Extending a lower bound as orbitals are added: two C–C π bonds and one lone pair of ethynol with its C1–C2–O angle at 140°

Ethynol (C₂H₂O, SMILES C#CO, with its heavy atoms numbered from the left), with its C1–C2–O angle set to 140°. It lies in the xy plane. Bond lengths in Å: C1–C2 1.20. We keep 6 electrons in 5 localized RHF/def2-SVP orbitals, and freeze the other 16. Filled in the mean field: 1 = sp(O), 2 = π(C1–C2), 3 = πz(C1–C2). Empty: 4 = π*(C1–C2), 5 = πz*(C1–C2).

Let a_p and b_p remove an up and a down electron from orbital p, and E_pq = a_p†a_q + b_p†b_q. Then H = Σ h_pq E_pq + ½ Σ (pq|rs) (E_pq E_rs − δ_qr E_ps) is defined by these rounded integrals, with h_pq = h_qp and (pq|rs) = (qp|rs) = (rs|pq). Any others are set to zero. That can drop small repulsion integrals, apart from their mean field, which we add to h. With that and the rounding, this H is only a model of the active space. Energies are in millihartree.
h11 = −2690, h22 = −2304, h33 = −2268, h44 = −1959, h55 = −1984, h12 = 81, h14 = 19, h24 = 99, h35 = 139
(11|11) = 875, (11|22) = 268, (11|33) = 252, (11|44) = 275, (11|55) = 310, (22|22) = 487, (22|33) = 440, (22|44) = 484, (22|55) = 452, (33|33) = 489, (33|44) = 451, (33|55) = 480, (44|44) = 517, (44|55) = 468, (55|55) = 514
(12|12) = 4, (14|14) = 18, (15|15) = 8, (23|23) = 20, (24|24) = 140, (25|25) = 19, (34|34) = 14, (35|35) = 129, (45|45) = 21
(11|12) = −16, (11|14) = −92, (11|24) = −46, (11|35) = −54, (22|12) = 3, (22|14) = 24, (22|24) = −31, (22|35) = −24, (33|12) = 8, (33|14) = 22, (33|24) = 14, (33|35) = 13, (44|12) = 7, (44|14) = 27, (44|24) = 7, (44|35) = 9, (55|14) = 16, (55|24) = −25, (55|35) = −29
(12|14) = 2, (12|24) = 19, (12|35) = 15, (13|25) = 2, (13|34) = 2, (14|24) = 8, (14|35) = 9, (15|23) = 3, (15|25) = −2, (15|45) = 2, (23|25) = −5, (23|34) = 2, (23|45) = 18, (24|35) = 105, (25|34) = 14, (25|45) = −6, (34|45) = 2

We have numbered the empty orbitals roughly in order of falling occupation, from a preliminary diagonalization of the whole active space. We begin with orbitals 1 to 4, dropping every term of H that has another, and then bring back orbital 5. H, E₀, the operators and the sums over orbitals always refer to the orbitals kept so far.

E₀ is the lowest energy of this finite-basis H for 6 electrons with total spin 0. ⟨H⟩ is linear in the moments γ_pq = ⟨E_pq⟩ and Γ(pq|rs) = ⟨E_pq E_rs⟩ − δ_qr γ_ps, the spin-free one- and two-electron reduced density matrices (RDMs). As H is real, we can take the state to be real, with γ_pq = γ_qp and Γ(pq|rs) = Γ(rs|pq) = Γ(qp|sr). Minimizing ⟨H⟩ over all values of the moments that meet a chosen set of necessary conditions is a semidefinite program, and gives a lower bound (the variational 2-RDM method, or bootstrap).

Our operators are the excitations E_pq, the triplet excitations M_pq = √6 b_p†a_q, the singlet pairs S_pq = b_q a_p + b_p a_q, the triplet pairs T_pq = √6 a_q a_p, the hole pairs S† and T†, and c_p = √2 a_p and c†. The square roots only clear fractions. Averaging a state over all directions of its spin leaves γ and Γ unchanged, so we always do so, for trial states too. Then γ and Γ determine the averages of our operators' products. Normal ordering gives
⟨E_pq†E_rs⟩ = δ_pr γ_qs + Γ(qp|rs)
⟨M_pq†M_rs⟩ = 3δ_pr γ_qs − Γ(qp|rs) − 2Γ(qs|rp)
⟨S_pq†S_rs⟩ = Γ(pr|qs) + Γ(ps|qr)
⟨T_pq†T_rs⟩ = Γ(pr|qs) − Γ(ps|qr)
For holes, add 2δ_pq w_rs + 2δ_rs w_pq − δ_ps w_rq − δ_rq w_ps to each Γ(pq|rs), where w = δ − γ.

The N-representability conditions that we impose are:
- Sum rules, two for the number of electrons and one for the total spin: Σ γ_pp = 6, Σ_r Γ(pq|rr) = 5γ_pq and Σ_r Γ(pr|rq) = −γ_pq.
- Box bounds: 0 ≤ γ_pp ≤ 2, 0 ≤ Γ(pp|qq) ≤ 4, and any other γ is within ±1 and Γ within ±2.
- ⟨A†A⟩ ≥ 0 for each single operator A above.
- The square O†O has ⟨O†O⟩ ≥ 0 for every real combination O of the operators in a chosen basis, so that their moment matrix ⟨A†B⟩ is positive semidefinite. It has a block for each type of operator, and the constant 1 counts as type E. Complete blocks give the P (S, T), Q (S†, T†) and G (E, M) conditions. With only two holes, as at the start, Q alone would already be exact.

This H is small enough to diagonalize, so we do that first. To make a trial state, we take the main kets of the exact lowest state, and optimize and round their amplitudes. This trial state, which we don't normalize, gives an upper bound. In its kets, pq creates the singlet pair a_p†b_q† + a_q†b_p†, and pp creates a_p†b_p†.
ψ = 100|11 22 33⟩ − 18|11 33 44⟩ − 2|11 22 44⟩ + 2|12 33 44⟩ + |11 24 33⟩ − |22 33 44⟩
Its energy is U ≈ −8906.806, and its correlation energy, counted from its first ket, is 26. The orbitals hold 2.00, 1.94, 2.00 and 0.07 electrons, each rounded separately. By the gap we mean U minus the lower bound, and by a gain or loss a rise or fall of the lower bound. We also solve with complete blocks beforehand, and use that bound and E₀ to judge our progress and decide when to stop.

We start with the operators that come nearest to annihilating ψ, those whose ⟨A†A⟩ in ψ is under 0.5 times its average over all states with this number and spin:
Block E: all but the constant, E11, E22, E33, E41, E42 and E43
Block M: all but M41, M42 and M43
Block S: S14, S24, S34, S44
Block S†: all but S44†
Block T: T14, T24, T34
Block c: c4
Block c†: all but c4†
The bound is then −9261.

At each step we look for single operators or small groups that would rule out the current minimizer, and shortlist them, mainly by cheap estimates that use ψ. We try each candidate by solving again, and keep the one that raises the bound most per operator. Those that we show or work through are picked afterwards: the winner, and a sample that favours large gains and violations. Choices are made before rounding, and ties or very near ties are broken arbitrarily. Gains, losses and computed bounds follow from the rounded gaps, so a very small gain or loss shows as zero. Moments, matrix entries, weights and other diagnostics are each rounded from unrounded values, so they can disagree in the last digits, or show as zero when small. Numbers are computed in floating point unless they are called proved. Proved bounds are rounded outwards, and the windows between them come from the printed numbers, as do percentages. By the minimizer we mean the optimal moments, taken near their analytic centre if they aren't unique.

The dual solution is a certificate: it writes ⟨H⟩ as the bound plus nonnegative terms, such as weighted squares. A term's slack is its value in ψ, so the slacks add up to the gap and show where the bound, or ψ, falls short. In a tight certificate, an operator's square can therefore have a large weight only if the operator nearly annihilates ψ. A certificate's split into squares isn't unique, so squares that we quote in different places can come from different splits.

Step 1. The gap is 354. We try 25 candidates, and show 7.
Slack in each block or other part of the certificate, leaving out any that rounds to zero: box bounds 333, single operators 10, E 2, M 3, S 1, S† 3, T 1, c† 1.
Terms with most slack, taking at most one from each block: 140(2 + Γ(24|24)) has 231.
(a) The minimizer has Γ(14|24) = −2 (−0.04 in ψ; coefficient 16 in ⟨H⟩, counting every term with this moment), γ22 = 2, γ44 = 0, Γ(11|44) = 0, Γ(14|41) = 0, Γ(22|44) = 0 and Γ(24|42) = 0. For O = M14 − 0.6 M42,
⟨O†O⟩ = [3γ44 − 2Γ(11|44) − Γ(14|41)] + 0.36[3γ22 − 2Γ(22|44) − Γ(24|42)] + 3.6Γ(14|24) = 0.00 + 2.16 − 7.20 = −5.04, against 2.0 in ψ.
Adding M42 would constrain Γ(24|24), Γ(14|24) and Γ(14|22), whose box-bound terms have slack 231 + 31 + 1 = 263. It gains 290.
(b) The minimizer has Γ(14|14) = −2 (−0.02 in ψ; coefficient 18 in ⟨H⟩) and Γ(14|24) = −2 (−0.04 in ψ; coefficient 16 in ⟨H⟩). For A = S11†, B = S12† and C = S44†,
⟨A†A⟩ = 4 − 4γ11 + 2Γ(11|11) = 0
⟨A†B⟩ = −2γ12 + 2Γ(11|12) = 0, ⟨B†B⟩ = 2 − γ11 − γ22 + Γ(11|22) + Γ(12|21) = 0
⟨A†C⟩ = 2Γ(14|14) = −4, ⟨B†C⟩ = 2Γ(14|24) = −4, ⟨C†C⟩ = 4 − 4γ44 + 2Γ(44|44) = 4
So O = A + B + C has ⟨O†O⟩ = −12, against 3.6 in ψ.
Adding S44† would constrain Γ(24|24), Γ(14|14), Γ(14|24), Γ(34|34) and γ14, whose box-bound terms have slack 231 + 36 + 31 + 27 + 1 = 326. It gains 354.
Gains from other candidates: the constant → 4; E42 → 275; E43 → 31; M41 → 71; T13 → 4.
We keep S44†, which puts a singlet pair into π*(C1–C2). To see why S22† and S44† go together, note that S22†|11 33 44⟩ = S44†|11 22 33⟩. These kets have amplitudes −18 and 100 in ψ, so they cancel in S22† + 0.18 S44†. Its square averages to 0 in ψ, against 0.13 for S22† alone. The new certificate has S44† in the square of S22† + 0.18 S44† + 0.13 S11† + 0.11 S12† + …, with weight 190, and its cross terms with S44† supply all of the coefficient 140 of Γ(24|24) in ⟨H⟩.

With 1 operator added, the gap is 0.028. We stop here, and accept this gap against the 0.026 that complete blocks would leave. We try removing each operator in turn, and drop 28 that add little. We keep these, with a gap of 0.028:
Block M: M11, M12, M14, M21, M22, M24, M44
Block S†: all but S13†

The sum-of-squares certificate for the conditions that we chose, rounded to rational numbers and verified in exact arithmetic, proves E₀ ≥ −8906.835.

With the trial state, we have proved −8906.835 ≤ E₀ ≤ −8906.806, a window of 0.029, or 0.11% of ψ's correlation energy. Our earlier diagonalization gave E₀ ≈ −8906.833, so the lower bound is off by 0.002 and the upper by 0.027.

Now bring back orbital 5, πz*(C1–C2). That can lower E₀, so the last lower bound need not hold.

As before, we first diagonalize H, solve with complete blocks, and make a trial state:
ψ = 200|11 22 33⟩ − 29|11 33 44⟩ − 24|11 22 55⟩ − 11|11 24 35⟩ + 8|11 44 55⟩ + 6|11 23 45⟩ − 5|11 22 35⟩ + 5|11 24 33⟩ − 4|11 22 44⟩ − 4|11 33 55⟩ + 3|12 33 44⟩ − 2|14 22 35⟩ − 2|22 33 44⟩
Its energy is U ≈ −8947.111, and its correlation energy, counted from its first ket, is 66. The orbitals hold 2.00, 1.93, 1.95, 0.07 and 0.05 electrons.

With the basis that we have, the bound is −11309.

No operator in the basis acts on the new orbital yet. So for as long as box bounds account for over 30% of the gap, we try whole classes of operators that do, and keep the class that gains most per operator if it closes at least a fifth of the gap. The gap is 2362.
Slack by part: box bounds 2324, single operators 19, M 9, S† 10.
The off-diagonal moments that lower the minimizer's energy most, relative to ψ, are Γ(24|53) = −2 (0.07 in ψ; coefficient 210 in ⟨H⟩), Γ(24|35) = −2 (−0.27 in ψ; coefficient 210 in ⟨H⟩), Γ(35|35) = −2 (−0.24 in ψ; coefficient 129 in ⟨H⟩) and Γ(11|35) = 2 (−0.10 in ψ; coefficient −108 in ⟨H⟩).
add | gain
E15, E25, E35, E45 | 122
E15, E25, E35, E45, E51, E52, E53, E54, E55 | 481
E51, E52, E53, E54 | 91
M15, M25, M35, M45 | 302
M15, M25, M35, M45, M51, M52, M53, M54, M55 | 947
M51, M52, M53, M54 | 148
S15, S25, S35, S45, S55 | 24
S15†, S25†, S35†, S45†, S55† | 908
T15, T25, T35, T45 | 122
T15†, T25†, T35†, T45† | 76
We keep S15†, S25†, S35†, S45† and S55†.

The gap is 1454.
Terms with most slack: 174(2 + Γ(24|53)) has 360; 182(2 + Γ(24|35)) has 314.
Off the diagonal, the energy is lowered most by Γ(24|53) = −2 (0.07 in ψ; coefficient 210 in ⟨H⟩), Γ(24|35) = −2 (−0.27 in ψ; coefficient 210 in ⟨H⟩), Γ(11|35) = 2 (−0.10 in ψ; coefficient −108 in ⟨H⟩) and γ35 = −0.66 (−0.05 in ψ; coefficient 278 in ⟨H⟩).
add | gain
E15, E25, E35, E45 | 158
E15, E25, E35, E45, E51, E52, E53, E54, E55 | 239
E51, E52, E53, E54 | 113
M15, M25, M35, M45 | 393
M15, M25, M35, M45, M51, M52, M53, M54, M55 | 486
M51, M52, M53, M54 | 123
S15, S25, S35, S45, S55 | 24
T15, T25, T35, T45 | 169
T15†, T25†, T35†, T45† | 125
We keep M15, M25, M35 and M45.

We try the classes once more, but the one that gains most per operator would close less than a fifth of the gap, so we leave it out.

In tables, O combines the new operators, and perhaps some already in the basis, so that its square has a negative average at the minimizer.

Steps 1 and 2, showing only what we keep:
step | gap | add | O | ⟨O†O⟩ | in ψ | gain
1 | 1061 | S13† | S13† + 0.8 S45† | −2.5 | 1.2 | 316
2 | 745 | E24, E35, E53 | E24 + 0.8 E35 + 0.6 E53 | −5.7 | 0.39 | 545

Step 3. The gap is 200.4. We try 30 candidates, and show 11.
(a) The minimizer has Γ(45|45) = −1.74 (0.01 in ψ; coefficient 21 in ⟨H⟩), γ44 = 0.36, γ55 = 0.11, Γ(44|55) = 0.12 and Γ(45|54) = −0.06. For O = M45 − 0.9 M54,
⟨O†O⟩ = [3γ55 − 2Γ(44|55) − Γ(45|54)] + 0.81[3γ44 − 2Γ(44|55) − Γ(45|54)] + 5.4Γ(45|45) = 0.15 + 0.73 − 9.40 = −8.52, against 0.28 in ψ.
Adding M54 gains 22.1.
(b) The minimizer has Γ(14|35) = −2 (−0.04 in ψ; coefficient 18 in ⟨H⟩), γ33 = 1.89, Γ(11|55) = 0.19, Γ(15|34) = 2, Γ(15|51) = −0.06, Γ(33|44) = 0.59 and Γ(34|43) = −0.29. For O = M15 − 0.4 M43,
⟨O†O⟩ = [3γ55 − 2Γ(11|55) − Γ(15|51)] + 0.16[3γ33 − 2Γ(33|44) − Γ(34|43)] + 0.8[2Γ(14|35) + Γ(15|34)] = 0.01 + 0.76 − 1.60 = −0.83, against 0.87 in ψ.
Adding M43 gains 49.8.
Gains from other candidates: E14 → 36.6; E25, E34 and E51 → 43.0; E41 → 31.5; E42 → 53.3; E45 and E54 → 21.4; M32 → 21.1; S44 and S55 → 20.8; T12† and T35† → 4.0; T13† and T45† → 29.5.
We keep E42, which moves an electron from π(C1–C2) to π*(C1–C2). The new certificate has E42 in the square of E24 + 0.89 E35 + 0.42 E53 + 0.4 E42, with weight 108, and its cross terms with E42 supply 86 of the coefficient 140 of Γ(24|24) in ⟨H⟩.

Step 4. The gap is 147.1. We try 29 candidates, and show 10.
Terms with most slack: the square of S55† + 0.93 S44† + 0.83 S33† + 0.67 S22† + … with weight 6.3 has 35; 17(2 − Γ(15|34)) has 34; 8.0(2 − Γ(25|43)) has 16.
(a) The minimizer has Γ(44|44) = 0.17 (0.04 in ψ) and Γ(12|44) = 0.08 (−0.01 in ψ; coefficient 14 in ⟨H⟩). For A = M44, B = M14, C = M24 and D = M42,
⟨A†A⟩ = 3γ44 − 3Γ(44|44) = 0.03
⟨A†B⟩ = −3Γ(14|44) = −0.056, ⟨B†B⟩ = 3γ44 − 2Γ(11|44) − Γ(14|41) = 0.12
⟨A†C⟩ = −3Γ(24|44) = −0.01, ⟨B†C⟩ = −2Γ(12|44) − Γ(14|42) = −0.09, ⟨C†C⟩ = 3γ44 − 2Γ(22|44) − Γ(24|42) = 0.42
⟨A†D⟩ = 3γ24 − 3Γ(24|44) = 0.36, ⟨B†D⟩ = −3Γ(14|24) = 0.21, ⟨C†D⟩ = −3Γ(24|24) = 1.12, ⟨D†D⟩ = 3γ22 − 2Γ(22|44) − Γ(24|42) = 5.37
So O = A + 0.7B + 0.6C − 0.2D has ⟨O†O⟩ = −0.18, against 0.094 in ψ.
Adding M42 gains 5.3.
(b) The minimizer has Γ(25|43) = 2 (0.00 in ψ; coefficient 28 in ⟨H⟩) and Γ(23|45) = −1.99 (−0.01 in ψ; coefficient 36 in ⟨H⟩). For A = T24† and B = T35†,
⟨A†A⟩ = 6 − 3γ22 − 3γ44 + Γ(22|44) − Γ(24|42) = 0
⟨A†B⟩ = Γ(23|45) − Γ(25|43) = −3.99, ⟨B†B⟩ = 6 − 3γ33 − 3γ55 + Γ(33|55) − Γ(35|53) = 0
So O = A + B has ⟨O†O⟩ = −8.0, against less than 0.01 in ψ.
Adding T24† and T35† gains 15.9.
(c) The minimizer has Γ(14|35) = −2 (−0.04 in ψ; coefficient 18 in ⟨H⟩), γ33 = 1.82, γ55 = 0.22, Γ(11|55) = 0.37, Γ(15|34) = 2, Γ(15|51) = −0.13, Γ(33|44) = 0.20 and Γ(34|43) = −0.06. For O = M15 − 0.3 M43,
⟨O†O⟩ = [3γ55 − 2Γ(11|55) − Γ(15|51)] + 0.09[3γ33 − 2Γ(33|44) − Γ(34|43)] + 0.6[2Γ(14|35) + Γ(15|34)] = 0.05 + 0.46 − 1.20 = −0.69, against 0.48 in ψ.
Adding M43 gains 40.8.
Gains from other candidates: E14 → 36.9; E44 → 33.4; M32 → 20.7; M34 → 18.0; M41 → 23.0; M54 → 25.6; T24 and T35 → 15.7.
We keep M43, which moves an electron from πz(C1–C2) to π*(C1–C2) and flips its spin. The new certificate has M43 in the square of M25 + 0.96 M15 + 0.85 M45 − 0.35 M43, with weight 27, and its cross terms with M43 supply 38 of the coefficient 210 of Γ(24|35) in ⟨H⟩.

If a square averages to −v at the minimizer, forcing it up to zero should raise the bound by about kv²/2, where k is its stiffness. A new operator often gains more than that, since it allows other squares too. One extra solve gives the stiffness of every square: 1/k = gᵀ(∇²Φ)⁻¹g, where g is the gradient of that average with respect to the independent moments, and Φ = −μ Σ log det is the interior-point solver's barrier, summed over the blocks and scalar inequalities, at the central path's point with μ = gap/200. These estimates can be a poor guide, so we leave them out at steps where box bounds account for much of the gap.

Step 5. The gap is 106.3. We try 28 candidates, and show 6.
Off the diagonal, the energy is lowered most by Γ(23|45) = −1.96 (−0.01 in ψ; coefficient 36 in ⟨H⟩), Γ(45|45) = −1.82 (0.01 in ψ; coefficient 21 in ⟨H⟩), Γ(11|24) = 0.49 (0.09 in ψ; coefficient −92 in ⟨H⟩) and Γ(24|35) = −0.42 (−0.27 in ψ; coefficient 210 in ⟨H⟩).
add | lowest eigenvector of the enlarged matrix | eigenvalue −v | eigenvector's square in ψ | k | kv²/2 | gain
E32, E45 | 0.7 E45 + 0.7 E32 | −1.9 | 0.05 | 57 | 103 | 15.7
M31 | 0.7 M25 − 0.7 M31 − 0.1 M43 + 0.05 M45 + … | −1.8 | 0.09 | 4.8 | 7.8 | 3.7
M32 | 0.7 M32 + 0.5 M15 + 0.5 M45 − 0.09 M43 + … | −2.7 | 0.13 | 8.8 | 32 | 21.5
M34 | 0.7 M34 − 0.7 M25 − 0.2 M45 + 0.2 M43 + … | −2.1 | 0.17 | 42 | 93 | 25.7
M41 | 0.7 M35 + 0.3 M21 − 0.3 M11 + 0.3 M41 + … | −0.50 | 0.52 | 32 | 4.0 | 9.5
M54 | 0.7 M54 − 0.7 M45 + 0.07 M25 − 0.06 M15 + … | −5.3 | 0.15 | 21 | 295 | 28.1
We keep M54, which moves an electron from π*(C1–C2) to πz*(C1–C2) and flips its spin. Since M54 takes an electron from the nearly empty π*(C1–C2), it nearly annihilates ψ, and its square averages to only 0.15 there. The new certificate has M54 in the square of M45 − 0.86 M54 − 0.1 M43 + 0.1 M15 + …, with weight 3.1, and its cross terms with M54 supply 16 of the coefficient 21 of Γ(45|45) in ⟨H⟩.

Step 6. The gap is 78.2. We try 28 candidates, and show 13.
Terms with most slack: 8.0(2 − Γ(25|43)) has 16; the square of M25 + 0.93 M15 + 0.92 M45 − 0.37 M43 + … with weight 26 has 15.
(a) The minimizer has Γ(23|45) = −1.99 (−0.01 in ψ; coefficient 36 in ⟨H⟩), γ44 = 0.18, γ55 = 0.17, Γ(22|55) = 0.17, Γ(25|43) = 2, Γ(25|52) = −0.06, Γ(33|44) = 0.13 and Γ(34|43) = −0.03. For O = M25 − M34,
⟨O†O⟩ = [3γ55 − 2Γ(22|55) − Γ(25|52)] + [3γ44 − 2Γ(33|44) − Γ(34|43)] + 2[2Γ(23|45) + Γ(25|43)] = 0.23 + 0.31 − 3.96 = −3.42, against 0.07 in ψ.
Adding M34 gains 27.9.
(b) For O = E25 − E34,
⟨O†O⟩ = [γ55 + Γ(25|52)] + [γ44 + Γ(34|43)] − 2Γ(25|43) = 0.11 + 0.15 − 4.00 = −3.74, against 0.01 in ψ.
Adding E25 and E34 gains 15.0, though neither helps alone.
(c) The minimizer has Γ(14|35) = −0.96 (−0.04 in ψ; coefficient 18 in ⟨H⟩), γ11 = 1.95, Γ(14|41) = −0.11 and Γ(35|53) = 0.01. For O = E35 + 0.5 E41,
⟨O†O⟩ = [γ55 + Γ(35|53)] + 0.25[γ11 + Γ(14|41)] + Γ(14|35) = 0.18 + 0.46 − 0.96 = −0.32, against 0.52 in ψ.
Adding E41 gains 11.0.
Gains from other candidates: E44 → 20.2; E55 → 11.4; M13 → 13.8; M23 → 24.0; M31 → 4.1; M32 → 19.7; M41 → 9.1; T12, T24 and T35 → 19.6; T24 and T35 → 15.8; T24† and T35† → 16.0.
We keep M34, which moves an electron from π*(C1–C2) to πz(C1–C2) and flips its spin. Since M34 puts an electron into the nearly full πz(C1–C2), it nearly annihilates ψ, and its square averages to only 0.053 there. The new certificate has M34 in the square of M34 − 0.97 M54 − 0.19 M25 − 0.03 M45 + …, with weight 21, and its cross terms with M34 supply 16 of the coefficient 36 of Γ(23|45) in ⟨H⟩.

Steps 7 to 12, showing only what we keep:
step | gap | add | O | ⟨O†O⟩ | in ψ | gain
7 | 50.3 | M32 | M15 + M32 | −3.7 | 0.11 | 18.6
8 | 31.7 | E14 | E14 + 0.4 E53 | −0.32 | 0.29 | 11.9
9 | 19.79 | M33 | M33 − 0.7 M35 + 0.6 M24 | −0.16 | 0.11 | 4.01
10 | 15.78 | M53 | M35 + 0.3 M21 − 0.3 M24 − 0.15 M53 | −0.036 | 0.031 | 1.95
11 | 13.83 | M23 | M32 + 0.9 M23 + 0.8 M45 | −0.16 | 0.14 | 1.45
12 | 12.38 | M13 | M13 + 0.9 M15 | −0.071 | 0.0029 | 1.09

With 23 operators added, the gap is 11.29. We stop here to keep the program small. We try removing each operator in turn, and drop M43, S14†, S25† and S34†, which add little. The gap is then 11.89.

The sum-of-squares certificate for the conditions that we chose, rounded to rational numbers and verified in exact arithmetic, proves E₀ ≥ −8959.01. These are some of its main squares:
weight | operator | slack
182 | E24 + 0.63 E35 + 0.26 E42 + 0.24 E53 + … | 1.9
103 | S23† + 0.17 S45† + 0.03 S15† | 0.7
97 | E35 + 0.15 E42 + 0.14 E53 | 0.7
59 | S22† + 0.26 S33† + 0.19 S44† + 0.08 S55† + … | 0.7
41 | M35 − 0.51 M24 − 0.26 M33 − 0.23 M22 + … | 0.9
Note that E24|11 33 44⟩ = E42|11 22 33⟩. These kets have amplitudes −29 and 200 in ψ, so they cancel in E24 + 0.14 E42. Its square averages to 0.042 in ψ, against 0.082 for E24 alone.

With the trial state, we have proved −8959.01 ≤ E₀ ≤ −8947.11, a window of 11.90, or 18% of ψ's correlation energy. Our earlier diagonalization gave E₀ ≈ −8947.45, so the lower bound is off by 11.56 and the upper by 0.34.

Here is a summary, with the gaps that complete blocks would leave, alone and with the T1 and T2 conditions (⟨O†O + OO†⟩ ≥ 0 for every cubic O):
orbitals | operators kept | gap | with P, Q and G | with T1 and T2 too
4 | 16 | 0.028 | 0.026 | 0.026
5 | 35 | 11.89 | 2.487 | 0.839